The mixture A₂₀B₃ in a one-dimensional trap, with contact forces

20 bosons A of mass 1 and three bosons B of mass 6 move in ℝ, each with p²/2m + ½mx² (ħ = ω = 1). A pair at distance r has V = 0.05δ(r) for AA, V = 0.1δ(r) for AB and V = −0.1δ(r) for BB. E is the ground-state energy.

Bounds, including those on the pairs' levels, are rounded outwards (lower ones down, upper ones up). The gap and percentages come from the printed numbers.

The total mass is 20 + 18 = 38. Post's identity makes H − 1/2 a sum of pair terms ½wp² + ½kr² + V, with k = mm′/38 and w = (m + m′)²/(38mm′). For gδ(r) the lowest level is η√(wk), where 2Γ(¾ − η/2)/Γ(¼ − η/2) = −γ and γ = g/(w³k)^¼.
pair | number | k | w | √(wk) | γ | η | level ≥
AA | 190 | 1/38 | 2/19 | 0.05263 | 0.67175 | 0.7950 | 0.0418
AB | 60 | 3/19 | 49/228 | 0.18421 | 0.5026 | 0.73451 | 0.1353
BB | 3 | 18/19 | 2/19 | 0.3158 | −0.5485 | 0.1147 | 0.0362
So E ≥ 0.5 + 190 × 0.0418 + 60 × 0.1353 + 3 × 0.0362 = 16.6686.

The internal kinetic energy of A₂₀ and B₃ can be reshared, since any normalized mix of pᵢ − P/N, pⱼ − P′/N′ and two species' relative momentum is conjugate to r, with P and P′ their total momenta. A share s from N bosons of total mass M gives like pairs w = 4s/M, and n unlike pairs √w = Σ√(s(N − 1)²/Mn) + √((M + M′)²/38MM′n). A gives 0.54 (was 10/19) to AA and 0.46 (was 9/19) to AB; B gives 0.31 (was 10/19) to AB and 0.69 (was 9/19) to BB (20 ms to optimize).
pair | w, rounded down | √(wk) | γ | η | level ≥
AA | 0.54 × 1/5 ≥ 0.10800 | 0.05331 | 0.6589 | 0.7907 | 0.0421
AB | [√(0.46 × 361/1200) + √(0.31 × 1/270) + √(19/10800)]² ≥ 0.20054 | 0.177944 | 0.529368 | 0.744617 | 0.1325
BB | 0.69 × 2/9 ≥ 0.15333 | 0.3811 | −0.4137 | 0.2248 | 0.0856
Now E ≥ 0.5 + 190 × 0.0421 + 60 × 0.1325 + 3 × 0.0856 = 16.7058.

From above take exp(−½Σar²), with a = 0.019 for AA, 0.12 for AB and 1.3 for BB. A pair has ⟨r²⟩ = (1/2)R and ⟨δ⟩ = 1/√(πR), where R is its resistance in a network of conductances a. Modes within A have stiffness 20 × 0.019 + 3 × 0.12 = 0.74 and within B have stiffness 20 × 0.12 + 3 × 1.3 = 6.3. Energies are rounded up.
pair | R | (1/4)a(1/m + 1/m′) | (1/4)kR | ⟨V⟩ | all such pairs
AA | 2/0.74 ≈ 2.703 | 0.00950 | 0.01779 | 0.01716 | 8.44550
AB | (19/20)/0.74 + (2/3)/6.3 + 1/7.200 ≈ 1.5285 | 0.03500 | 0.06034 | 0.04564 | 8.45880
BB | 2/6.3 ≈ 0.31746 | 0.10834 | 0.07519 | −0.10013 | 0.25020
With the centre of mass, E ≤ 17.6545.

So 16.7058 ≤ E ≤ 17.6545. The gap 0.9487 is 15% of the trial state's Σ|⟨V⟩| = 6.30, and resharing closed 4% of Post's. Gaussians of the unrounded widths overshoot the reshared levels by totals of 0.5396 for AA, 0.3768 for AB and 0.0306 for BB, leaving 0.0017 for the trial state's extra kinetic energy and rounding. Repulsion wins, as E is above the free 11.5.

Changing only AB gives:
V for AB | A's share to AB | Post | reshared | upper
−0.1δ(r) | 0.66 | 10.242 | 10.513 | 11.791
0.05δ(r) | 0.47 | 15.498 | 15.533 | 16.255
0.2δ(r) | 0.51 | 18.432 | 18.451 | 20.331